Onsager's bound for 72 line charges in a round harmonic trap

72 classical line charges (or point vortices) move in a plane, each of charge q = 1. A pair at distance r has the energy −qq′ ln r, and the trap gives each particle ρ²/2, where ρ is its distance from the centre. Enclose the lowest energy E₀.

Bounds are rounded outwards (lower ones down, upper ones up). Gaps come from the printed bounds.

Onsager's idea is to smear each charge over a disc of radius a. By Newton's theorem that can only lower the repulsions, and it adds the self-energy q²(1/8 − ½ ln a). The result is a charged fluid, whose energy is convex in its density, so it can't lie below the fluid's equilibrium.

The fluid. A layer that encloses the charge y balances at ρ² = y, and adds (y/2)(1 − ln y) per unit charge, whose integral is y²(3/8 − ¼ ln y). Here y runs from 0 to 72, so ρ runs from 0 to 8.4853 and the energy is −3598.5593.

Smearing also raises a particle's trap energy by (1/4)qa². The two costs are least at a² = q, when the disc has the fluid's density, and then total q²(3/8 − ½ ln a). So a = 1, and with the unrounded a each particle costs 0.375. Subtracting 27.0000 gives E₀ ≥ −3625.560.

The best of 300 numerical descents gives −3625.560 ≤ E₀ ≤ −3625.232. Its particles lie at these ρ:
fluid | crystal | 2a | median distance to the nearest particle
0.00–8.49 | 3 at 1.05–1.06, 3 at 2.34–2.39, 6 at 2.77–2.81, 14 at 4.13–4.52, 20 at 5.81–6.17, 26 at 7.60–7.69 | 2.00 | 1.75

Overlapping discs account for 15.5% of the gap (uncertified, from unrounded values): 133 pairs within 2.00, the closest at 1.68. The rest is the smeared crystal's energy above the fluid's. Relative to Σq² = 72, the gap is 0.46%. Other shapes, each at its best size, do no better:
smearing | lower bound | gap
hollow rings | −3629.04 | 5.3%
Gaussian clouds | −3626.95 | 2.4%